Boundary terms in a cluster bound for the t–J model on the zigzag ladder at n = 5/8

Spin-½ electrons move on an infinite one-dimensional lattice, and the operators c are projected so that no site is doubly occupied. The bonds are of two types:
  α (first neighbours): j–(j+1), with t = −1
  β (second neighbours): j–(j+2), with t = 1
Each site has four bonds.

  H = Σ_bonds [−t T_ij + J(S_i·S_j − (1/4) n_i n_j)],

with T_ij = Σ_σ (c†_iσ c_jσ + h.c.), n_i = n_i↑ + n_i↓ and S_i the spin at i. Here J = 2. There are n = 5/8 electrons per site, and e is the ground-state energy per site.

Take 7 consecutive sites, numbered 1 to 7. Which equalities between the means of equivalent operators raise its lower bound on e most, once the weights of H's own terms are optimized?

Bounds are rounded outwards (lower ones down, upper ones up). Gaps and percentages come from the printed numbers.

Averaging a ground state over the lattice's symmetries keeps its energy and gives equivalent terms equal means. So if a cluster operator h has the same total coefficient, for each type of term, as one cell of H − μ Σ n_i, then e − 0.625μ = ⟨h⟩, which is at least the lowest level λ of h over all sectors of particle number and Sᶻ. Each bound has its own best μ, and a cluster's means refer to a mixture of the lowest states of h with the right density. The cluster has the bonds α 12 23 34 45 56 67, β 13 24 35 46 57. Equal weights give
  h = (1/6)(T_12 + T_23 + T_34 + T_45 + T_56 + T_67) − 0.2(T_13 + T_24 + T_35 + T_46 + T_57) + (1/3)(S_1·S_2 + S_2·S_3 + S_3·S_4 + S_4·S_5 + S_5·S_6 + S_6·S_7) − (1/12)(n_1 n_2 + n_2 n_3 + n_3 n_4 + n_4 n_5 + n_5 n_6 + n_6 n_7) + 0.4(S_1·S_3 + S_2·S_4 + S_3·S_5 + S_4·S_6 + S_5·S_7) − 0.1(n_1 n_3 + n_2 n_4 + n_3 n_5 + n_4 n_6 + n_5 n_7) − μ[(1/7)(n_1 + n_2 + n_3 + n_4 + n_5 + n_6 + n_7)],
and e ≥ −1.91418 at μ ≈ −0.97. The largest sector has 210 states. Some of the means that should agree are (uncertified)
  T_12 −0.580, T_23 −0.535, T_34 −0.419;
  S_1·S_2 −0.184, S_2·S_3 −0.181, S_3·S_4 −0.111;
  n_1 n_2 0.306, n_2 n_3 0.387, n_3 n_4 0.383;
  T_13 0.582, T_24 0.411, T_35 0.196;
  S_1·S_3 −0.189, S_2·S_4 −0.129, S_3·S_5 −0.084;
  n_1 n_3 0.312, n_2 n_4 0.367, n_3 n_5 0.460;
  n_1 0.560, n_2 0.648, n_3 0.679, n_4 0.600.
The optimized weights, at μ = −0.87, round to
  h = 0.18(T_12 + T_67)/2 + 0.33(T_23 + T_56)/2 + 0.49(T_34 + T_45)/2 − 0.26(T_13 + T_57)/2 − 0.46(T_24 + T_46)/2 − 0.28 T_35 + 0.2(S_1·S_2 + S_6·S_7)/2 + 0.62(S_2·S_3 + S_5·S_6)/2 + 1.18(S_3·S_4 + S_4·S_5)/2 + 0.4(S_1·S_3 + S_5·S_7)/2 + 1.02(S_2·S_4 + S_4·S_6)/2 + 0.58 S_3·S_5 − 0.06(n_1 n_2 + n_6 n_7)/2 − 0.2(n_2 n_3 + n_5 n_6)/2 − 0.24(n_3 n_4 + n_4 n_5)/2 − 0.23(n_1 n_3 + n_5 n_7)/2 − 0.17(n_2 n_4 + n_4 n_6)/2 − 0.1 n_3 n_5 + 0.05(n_1 + n_7)/2 + 0.13(n_2 + n_6)/2 + 0.44(n_3 + n_5)/2 + 0.25 n_4.
With 0, 1, 2, … electrons the lowest levels are about 0.00, −0.51, −1.03, −1.17, −1.283, −1.280, −1.283, −1.21. The proved minimum gives e ≥ −1.28300 − 0.87 × 0.625 = −1.82675. A separate certificate, not shown, has less rounded coefficients, and its own minimum over all particle numbers gives −1.82634.

Upper bounds come from trial states. Uncorrelated sites, filled at random, have energy −25/64. A Fermi sea with one fixed spin direction on each site in a tripled cell (hardly any net spin, densities that differ by up to 0.44 on equivalent sites) gives e ≤ −1.00912. Matrix-product states of bond dimension 16, 40 and 100 give e ≤ −1.70870, −1.72005 and −1.72231. A gap is the distance from a lower bound to −1.72231, relative to the energy −25/64 + 1.72231 ≈ 1.33169 gained over the uncorrelated sites.

If operators F and G are equivalent in the lattice, a multiple of F − G may be added to h, and the best one forces ⟨F⟩ = ⟨G⟩. Below, operators are averaged over the permutations generated by (1 7)(2 6)(3 5). We write S_ij = ½ c†_i σ c_j + h.c. (σ being the Pauli matrices). For the five types of operator whose means disagree most, among simple ones on up to three orbitals, imposing just the most violated relation gives
  n_3 T_25 − n_3 T_14, with mean 0.045: e ≥ −1.82432;
  T_25 − T_14, with mean 0.041: e ≥ −1.82524;
  n_2 T_36 − n_3 T_47, with mean 0.033: e ≥ −1.82519;
  S_3·S_14 − S_3·S_25, with mean 0.029: e ≥ −1.82360;
  n_3 T_26 − n_4 T_15, with mean 0.024: e ≥ −1.82561.
Each step below makes such trials and keeps the best, reoptimizing all coefficients.
step | F | G | ⟨F⟩, ⟨G⟩ before | both after | lower bound | its rise as a share of the starting gap
1 | S_3·S_14 | S_3·S_25 | 0.106, 0.077 | 0.092 | −1.82360 | 2.6%
2 | S_2·S_57 | S_1·S_46 | 0.017, 0.004 | 0.008 | −1.82272 | 0.8%
3 | S_1·S_45 | S_2·S_56 | −0.045, −0.055 | −0.049 | −1.82199 | 0.7%
4 | n_3 T_27 | n_2 T_16 | 0.241, 0.229 | 0.240 | −1.82122 | 0.7%
5 | S_4·S_12 | S_2·S_45 | 0.032, 0.023 | 0.027 | −1.82055 | 0.6%
6 | T_14 | T_25 | −0.086, −0.101 | −0.098 | −1.82003 | 0.5%
7 | n_2 T_46 | n_3 T_57 | 0.294, 0.283 | 0.287 | −1.81957 | 0.4%
8 | S_1·S_34 | S_3·S_56 | 0.034, 0.026 | 0.030 | −1.81914 | 0.4%
9 | n_1 S_2·S_5 | n_3 S_4·S_7 | 0.012, 0.008 | 0.010 | −1.81881 | 0.3%

At step 3 the largest mismatch, 0.016 between T_15 and T_26, would have gained 0.00026, against 0.00073 for the one kept.

Optimizing the weights of H's terms imposes 15 relations and gives −1.82634. Whole families add to that:
family | more relations | lower bound | share of that gap closed
+ S_k·S_ij | 30 | −1.81739 | 8.6%
+ n_k S_i·S_j | 30 | −1.81847 | 7.6%
+ n_k T_ij | 30 | −1.81926 | 6.8%
+ n_k n_i n_j | 10 | −1.82462 | 1.7%
+ S_i·S_j | 2 | −1.82478 | 1.5%
+ T_ij | 2 | −1.82507 | 1.2%
+ n_i n_j | 2 | −1.82619 | 0.1%
+ the families on up to two orbitals together | 6 | −1.82358 | 2.7%
+ the families on up to three orbitals together | 106 | −1.81734 | 8.7%
The single families' largest mismatches at the optimized weights are S_3·S_14 0.106 against S_3·S_25 0.077; n_3 S_6·S_7 −0.083 against n_1 S_4·S_5 −0.091; n_3 T_25 0.046 against n_3 T_14 0.001; n_1 n_2 n_6 0.205 against n_1 n_5 n_6 0.199; S_2·S_5 0.045 against S_1·S_4 0.036; T_25 −0.070 against T_14 −0.111; n_2 n_6 0.382 against n_1 n_5 0.376.
The last row took 2 s from a warm start, and the nine chosen relations reach 84% of its gain over their starting point.

The gap 0.09503 of the best bound splits among the terms of H by the difference of their uncertified means:
term | coefficient per site | mean in the bound | in the best trial state | part of the gap
T_ij on α bonds | 1 | −0.5161 | −0.5082 | 0.008
S_i·S_j on α bonds | 2 | −0.1449 | −0.1634 | −0.037
n_i n_j on α bonds | −0.5 | 0.3485 | 0.3447 | 0.002
T_ij on β bonds | −1 | 0.4134 | 0.3840 | 0.029
S_i·S_j on β bonds | 2 | −0.1211 | −0.0762 | 0.090
n_i n_j on β bonds | −0.5 | 0.3634 | 0.3570 | 0.003

Result: −1.81734 ≤ e ≤ −1.72231, a gap of 7.1%. The lower bound comes from adding the families on up to three orbitals together, by a separate certificate that is not shown. The best mean-field energy found, −1.00912, is too high by 0.71319 to 0.80822.